A Delsarte–Yudin test of the roots of E₆ as a ground state of exp(−2r²) on S⁵

N = 72 classical particles lie on the unit sphere in ℝ⁶, and r is the chord between two. The energy E sums exp(−2r²) over all 2556 pairs, and E₀ is its minimum. The candidate is the roots of E₆, normalized.

Bounds are rounded outwards (lower ones down, upper ones up). Unlike other decimals, differences from a bound (also as percentages) use its printed value, and shares of the slack are rounded so that they add up.

The Coxeter number is 12, so there are 6 × 12 roots. Each has its negative, 2 × 12 − 4 = 20 roots at 60°, as many at 120°, and the rest at 90°.

With t = x·y = 1 − r²/2, a pair has f(t) = exp(4t − 4). The zonal polynomials of S⁵ are P₁ = t, P₂ = (6t² − 1)/5, P₃ = (8t³ − 3t)/5, P₄ = (80t⁴ − 48t² + 3)/35, P₅ = (24t⁵ − 20t³ + 3t)/7, P₆ = (112t⁶ − 120t⁴ + 30t² − 1)/21, … Decimals are calculated from unrounded values, and then rounded.
t | partners n | f | P₂ | P₃ | P₄ | P₅
−1 | 1 | 0.0003354626 | 1 | −1 | 1 | −1
−1/2 | 20 | 0.002478752 | 1/10 | 1/10 | −4/35 | 1/28
0 | 30 | 0.01831564 | −1/5 | 0 | 3/35 | 0
1/2 | 20 | 0.1353353 | 1/10 | −1/10 | −4/35 | −1/28
So E/N = ½ Σ n f = 1.653043. The candidate's structure factors S_k = 1 + Σ n P_k are S₁ = 0, S₂ = 0, S₃ = 0, S₄ = 0, S₅ = 0, S₆ = 2, so it's a 5-design. Any configuration's S_k are sums of squares, and for h = Σ c_k P_k,
2E/N = 72c₀ − h(1) + Σ n (f − h) + Σ_(k≥1) c_k S_k.
A bound needs h ≤ f and c₁, c₂, … ≥ 0.

Interpolating f at its own −1, −1/2, −1/2, 0, 0, 1/2, 1/2 gives Newton coefficients 0.0003354626, 0.004286579, 0.01125686, 0.03226067, 0.0470594, 0.07466429, 0.07600295, and h = 0.05811388 + 0.1803412 P₁ + 0.2512521 P₂ + 0.2177704 P₃ + 0.1298589 P₄ + 0.05502837 P₅ + 0.01425055 P₆. It proves E₀/N ≥ 1.63879, and misses the candidate by (c₆S₆)/2 ≈ 0.0143.

In an ideal 5-design, the 71 partners would have Σt = −1, Σt² = 11, Σt³ = −1, Σt⁴ = 7/2, Σt⁵ = −1. Gauss quadrature puts them at the roots of 24t³ + 8t² − 7t − 1, that is at −0.6743, −0.131, 0.4719, with weights 11.17, 36, 23.83. Let h touch f nearby. The divided differences of f at −2/3, −2/3, −1/8, −1/8, 4/9, 4/9 are
order 0: 0.001272634, 0.001272634, 0.011109, 0.011109, 0.108368, 0.108368
order 1: 0.005090535, 0.01815944, 0.04443599, 0.1707963, 0.4334721
order 2: 0.02412721, 0.04851055, 0.2219011, 0.4612842
order 3: 0.0450154, 0.1560515, 0.4203802
order 4: 0.09993249, 0.2378958
order 5: 0.124167
Newton's products expand as
t + 2/3 = 2/3 + P₁
(t + 2/3)² = 11/18 + (4/3) P₁ + (5/6) P₂
(t + 2/3)²(t + 1/8) = 43/144 + (71/72) P₁ + (175/144) P₂ + (5/8) P₃
(t + 2/3)²(t + 1/8)² = 697/3456 + (209/288) P₁ + (4013/3456) P₂ + (95/96) P₃ + (7/16) P₄
(t + 2/3)²(t + 1/8)²(t − 4/9) = 487/15552 + (7027/41472) P₁ + (1499/3888) P₂ + (7975/13824) P₃ + (287/576) P₄ + (7/24) P₅
So h = 0.05689524 + 0.1752096 P₁ + 0.2387227 P₂ + 0.1986575 P₃ + 0.1055884 P₄ + 0.03621536 P₅. The slack f − h = (t + 2/3)²(t + 1/8)²(t − 4/9)² f⁽⁶⁾(ξ)/720 is nonnegative, like every derivative of f. Hence E₀/N ≥ (72c₀ − h(1))/2 ≈ (72 × 0.05689524 − 0.8112888)/2, and
1.64258 ≤ E₀/N ≤ 1.65305.

These bounds differ by 0.01047, which is 2.4% of the 0.435 saved over random positions. Of the slack, 44.1% comes from t = −1, 21.4% from t = −1/2, 16.4% from t = 0 and 18.1% from t = 1/2. The candidate is not a ground state: numerical descent reaches a verified E/N ≤ 1.65121, which is below the candidate's E/N by 0.00183, or 17% of the gap. So 1.64258 ≤ E₀/N ≤ 1.65121.

Lower degrees give 0.6 (degree 1, contacts at −0.014), 0.99 (degree 2, contacts at −1, 0.143), 1.48 (degree 3, contacts at −0.433, 0.356) and 1.598 (degree 4, contacts at −1, −0.297, 0.422).